Three protons and five neutrons in the 0g9/2 shell with an attraction in J = 9 pairs alone: bounds on the lowest I = 8, T = 1 level

Three protons and five neutrons occupy one j = 9/2 orbit, a finite basis of 20 states. In MeV,
H = −n₉,
where n_J counts the pairs of angular momentum J = 0, …, 9 (isospin 1 for even J, 0 for odd). The lowest level thus has as many J = 9 pairs as its quantum numbers permit. Bound E, the lowest of the 100 levels with total spin I = 8 and isospin T = 1.

Bounds are rounded outwards (lower ones down, upper ones up), and the certificate's collected terms down. Gaps and percentages come from the printed numbers.

⟨H⟩ depends only on the mean n_J ≥ 0, so minimizing it under any conditions that every state obeys bounds E from below. There are 8·7/2 = 28 pairs, so E ≥ 28·(−1) = −28. Written as a sum over pairs, T² fixes Y = n₀ + n₂ + n₄ + n₆ + n₈ at T(T + 1)/2 + 3·8·6/8 = 19. Likewise I² fixes X = 2 n₁ + 6 n₂ + 12 n₃ + 20 n₄ + 30 n₅ + 42 n₆ + 56 n₇ + 72 n₈ + 90 n₉ at I(I + 1) + 8·6·j(j + 1) = 72 + 1188 = 1260. These sum rules give −9.000, at n₄ = 174/11, n₆ = 35/11 and n₉ = 9.

The square of the rank-k multipole operator (k = 2, …, 9) can't be negative. Recoupled into pairs, it is G_k = 8 + 2 Σ R_k(J) n_J ≥ 0, with R_k(J) = −10(−1)^J{9/2 9/2 J; 9/2 9/2 k} (a 6j symbol). The isovector one (k ≥ 1) is G′_k = 24 + 2 (Σ_(J even) − 3 Σ_(J odd)) R_k(J) n_J ≥ 0. The SO(5) quasi-spin Casimir gives n₀ = [(8 − v)(18 − v)/4 + t(t + 1) − 2]/10 at seniority v and reduced isospin t. State counting allows (v, t) = (2, 1), (4, 2), (4, 1), (6, 2) and (6, 1), with n₀ = 12/5, 9/5, 7/5, 1 and 3/5, and two more, down to 0, so n₀ ≤ 12/5.

Of these 18 inequalities the minimum violates five. Each step imposes the violated one that raises the bound most. Only the closest runners-up are named, and bounds come from the unrounded minima.
1. G′₁ = 24 − (198 n₀ − 570 n₁ + 174 n₂ − 450 n₃ + 118 n₄ − 234 n₅ + 30 n₆ + 78 n₇ − 90 n₈ + 486 n₉)/99 is −40 there. Imposing G′₁ ≥ 0 gives E ≥ −6.188, at n₀ = 149/16, n₁ = 45/16, n₈ = 155/16 and n₉ = 99/16. In its place, G₄ (which was −0.22) would give no gain, G₇ (which was −2.0) would give no gain and G₈ (which was −6.3) would give no gain.
2. G₃ = 8 − (6006 n₀ + 4550 n₁ + 2093 n₂ − 555 n₃ − 2429 n₄ − 2709 n₅ − 1120 n₆ + 1568 n₇ + 2940 n₈ − 1764 n₉)/3003 is −20.7 there. Imposing G₃ ≥ 0 gains nothing, but moves the minimum to n₁ = 45/16, n₂ ≈ 5.95, n₄ ≈ 5.34, n₈ ≈ 7.71 and n₉ = 99/16.
3. G′₂ = 24 + (66 n₀ − 174 n₁ + 43 n₂ − 69 n₃ + n₄ + 57 n₅ − 32 n₆ + 96 n₇ − 12 n₈ − 108 n₉)/33 is −5.97 there. Imposing G′₂ ≥ 0 gives E ≥ −6.010, at n₁ ≈ 1.43, n₂ ≈ 7.10, n₃ ≈ 1.57, n₄ ≈ 3.88, n₈ ≈ 8.02 and n₉ ≈ 6.01. In its place, G₈ (which was −1.4) would give no gain.
Now all 18 hold. For a certificate, subtract the conditions with rounded multipliers, collect terms, and give all 28 pairs the lowest coefficient:
H ≥ H − 0.08221 G′₁ − 0.0175 G₃ − 0.02981 G′₂ − 0.4175 (Y − 19) + 0.002494 (X − 1260)
≥ 1.96158 − 0.27770 n₀ − 0.28465 n₁ − 0.28470 n₂ − 0.28466 n₃ − 0.28470 n₄ − 0.18678 n₅ − 0.26547 n₆ + 0.12685 n₇ − 0.28470 n₈ − 0.28469 n₉
≥ 1.96158 − 28·0.28470 ≥ −6.011. The unrounded certificate, which isn't printed, proves the stronger −6.010.
Leaving out one group at a time, the linear program falls to −9.000 without the G′_k and to −6.141 without the odd-rank G_k, and can spare seniority or the even-rank G_k.

Trial states in this sector bound E from above. One of greatest G₂, with n_J ≈ 1.10, 0.89, 3.73, 1.33, 4.11, 1.03, 3.20, 1.13, 6.85, 4.62, gives E ≤ −4.617. The best I = 8, T = 1 vector in 899 determinants (0.1 s), with n_J ≈ 0.96, 0.82, 3.76, 1.38, 4.23, 1.08, 3.34, 1.05, 6.71, 4.67, gives E ≤ −4.669. The best vector's excess of 1.342 MeV over −6.011 comes from the certificate's terms (multiplier times value in the unrounded state), led by 0.08221·5.29 for G′₁ (32%), 0.41155·1.05 for n₇ (32%), 0.02981·7.72 for G′₂ (17%), 0.09792·1.08 for n₅ (8%) and 0.0175·3.73 for G₃ (5%).

For O of the form a†a†a† (T1) or a†a†a (T2), the three-body terms of O†O + OO† ≥ 0 cancel, which leaves 49 matrix conditions on the n_J, of size ≤ 10. Step 3 violates 27, above all T2 at rank 3/2 and isospin 1/2. That one implies 70 n₀ + 25 n₁ + 2 n₂ − 8 n₃ − 6 n₄ + 31 n₅ + 85 n₆ + 22 n₇ − 57 n₈ + 33 n₉ ≥ 0, where step 3 has −245, and this cut alone gives −5.977. With all 49, a minimum (uncertified) has n_J ≈ 1.16, 0.90, 4.22, 1.47, 4.39, 0.68, 2.05, 0.91, 7.18, 5.03.
conditions | E ≥ | gap | time
sum rules | −9.000 | 278% | <1 ms
linear program | −6.010 | 86% | 2 ms
+ T1 | −5.790 | 72% | 30 ms
+ T2 | −5.033 | 23% | 70 ms
Gaps to the upper bound are shares of the 1.560 MeV of binding below −3.109, the mean energy of all T = 1 states. So −5.033 ≤ E ≤ −4.669 MeV, with the lower bound from the T2 row, whose own certificate isn't printed.

Nearby spins have these numbers of levels, two lower bounds and upper bound.
I | levels | linear program | + T1, T2 | E ≤
4 | 86 | −5.880 | −4.950 | −4.437
5 | 103 | −5.905 | −4.967 | −4.460
6 | 102 | −5.935 | −4.986 | −4.662
7 | 109 | −5.970 | −5.008 | −4.666
8 | 100 | −6.010 | −5.033 | −4.669
9 | 99 | −6.054 | −5.060 | −4.676
10 | 85 | −6.102 | −5.090 | −4.686
11 | 79 | −6.155 | −5.122 | −4.718
A further trial vector, of unrestricted spin, puts the lowest T = 1 level at or below −5.338. Run on all 24 possible spins, listed or not, the linear program excludes none. Adding T1 and T2 leaves 17 ≤ I ≤ 23, the least bound among the rest being −5.327 at I = 16.